Electron capture from Be³⁺ (n = 3) into F⁸⁺ (n = 6)

An electron in ℝ³ has H = −½Δ − 9/r_A − 4/r_B in atomic units, with A and B fixed R apart. In ξ = (r_A+r_B)/R and η = (r_B−r_A)/R, the level 6fσ of FBe¹²⁺ has axial angular momentum m = 0, 2 nodes in ξ and 3 nodes in η, and 7gσ has one more in η (the names are those of the united atom). How close do their energies E come for 12 ≤ R ≤ 20?

Bounds are rounded outwards (lower ones down, upper ones up). Percentages and the tables' bounds on the gap come from the printed numbers.

A's n = 6 parabolic state with n₁ = 2, n₂ = 3 has E ≈ −9/8 − 4/R − 4/R² + 232/(9R³), and B's n = 3 state with n₂ = 0 has E ≈ −8/9 − 9/R + 81/(4R²) − 81/(2R³). To order 1/R these uncertified curves meet at 5/(17/72) = 21.2, and with all their terms at 15.8. Their combinations have 3 + 0 = 3 or 4 nodes in η.

With E = −2p²/R², 2r_Ar_B(H−E) is the sum of X = −∂(ξ²−1)∂ + p²(ξ²−1) − 13Rξ on ξ > 1 and Y = −∂(1−η²)∂ + p²(1−η²) − 5Rη on |η| < 1. Both levels use X's third eigenvalue α, with Y's fourth or fifth β. Those never coincide, so 6fσ and 7gσ can't cross. As α + β grows with p and vanishes at a level, the level is above a trial energy exactly when α + β > 0 there. On Laguerre and Legendre series, X and Y are diagonal plus a sum of squares. Dropping the squares beyond a cut gives exact floors under α and β, and zeroing the coefficients beyond it gives ceilings.
At R = 15.79745 and p = 13.16454, 6fσ has α ≤ −100.9333 and β ≤ 100.9332, so α + β ≤ −0.0001, and 7gσ has α ≥ −100.93331 and β ≥ 100.93342, so α + β ≥ 0.00011. In Y, 173.3(1−η²) − 78.99η crests at η = −0.23 with the value 182.3, 81.4 above 6fσ's β ≈ 100.9, so the electron has to tunnel from B to A.

At 15.79745, cuts at N Laguerre and L Legendre terms give:
N | L | 6fσ | 7gσ | apart by at least | time
4 | 16 | [−1.411, −1.386] | [−1.405, −1.384] | overlap | 8 ms
5 | 18 | [−1.38982, −1.38886] | [−1.38906, −1.38870] | overlap | 9 ms
5 | 20 | [−1.38906, −1.38886] | [−1.38902, −1.38886] | overlap | 10 ms
6 | 23 | [−1.38889060, −1.38889008] | [−1.38888781, −1.38888728] | 0.00000227 | 10 ms
7 | 23 | [−1.38889021, −1.38889015] | [−1.38888741, −1.38888736] | 0.00000274 | 10 ms
7 | 26 | [−1.38889017, −1.38889016] | [−1.38888737, −1.38888736] | 0.00000279 | 10 ms

From 12 to 20 the two trade places. The last column has each one's probability (uncertified) of being on B's side of the crest in Y's potential.
R | 6fσ | 7gσ | gap ≤ | on B
12 | [−1.525, −1.524] | [−1.476, −1.475] | 0.050 | >0.99, <0.01
15.797 | [−1.3889017, −1.3889016] | [−1.3888962, −1.3888961] | 5.6×10⁻⁶ | 0.93, 0.07
15.7973 | [−1.3888938, −1.3888937] | [−1.3888906, −1.3888905] | 3.3×10⁻⁶ | 0.74, 0.26
15.79745 | [−1.388890162, −1.388890161] | [−1.388887369, −1.388887368] | 2.80×10⁻⁶ | 0.49, 0.51
15.7976 | [−1.3888871, −1.3888870] | [−1.3888838, −1.3888837] | 3.4×10⁻⁶ | 0.24, 0.76
15.7979 | [−1.3888815, −1.3888814] | [−1.3888758, −1.3888757] | 5.8×10⁻⁶ | 0.07, 0.93
20 | [−1.333, −1.332] | [−1.294, −1.293] | 0.040 | <0.01, >0.99

A table says nothing between its rows, but the product RE falls as R grows, by the virial theorem. So on a stretch [x, y] the gap is at least (y × 7gσ's floor at y − x × 6fσ's ceiling at x)/y. For instance,
on [19.46, 20], (19.46×1.338 − 20×1.294)/20 ≥ 0.00787;
on [18.99, 19.46], (18.99×1.343 − 19.46×1.305)/19.46 ≥ 0.00556;
on [18.58, 18.99], (18.58×1.348 − 18.99×1.314)/18.99 ≥ 0.00489;
on [15.797454, 15.797469], (15.797454×1.38889 − 15.797469×1.388887)/15.797469 ≥ 1.68×10⁻⁶;
on [15.797439, 15.797454], (15.797439×1.3888904 − 15.797454×1.3888873)/15.797454 ≥ 1.78×10⁻⁶;
on [15.797424, 15.797439], (15.797424×1.3888907 − 15.797439×1.3888877)/15.797439 ≥ 1.68×10⁻⁶;
on [12.34, 12.73], (12.34×1.509 − 12.73×1.455)/12.73 ≥ 0.00776;
on [12, 12.34], (12×1.524 − 12.34×1.466)/12.34 ≥ 0.0160.
181 stretches prove a gap of at least 1.50×10⁻⁶, 269 stretches (3.4 s) prove 2.60×10⁻⁶, and 418 stretches (5.3 s) prove 2.75×10⁻⁶. So the least gap is in [2.75×10⁻⁶, 2.80×10⁻⁶], which fixes it to 1.8%; its top end is 0.00032% of Be³⁺'s n = 3 binding energy.

The slopes of the two series differ by 5/R² − 48.5/R³ + 199/R⁴ = 0.0109 at R = 15.8. With that, Landau–Zener theory (no bound) gives even odds of capture in one passage at the radial speed π(2.80×10⁻⁶)²/(2 ln 2 × 0.0109) = 1.6×10⁻⁹.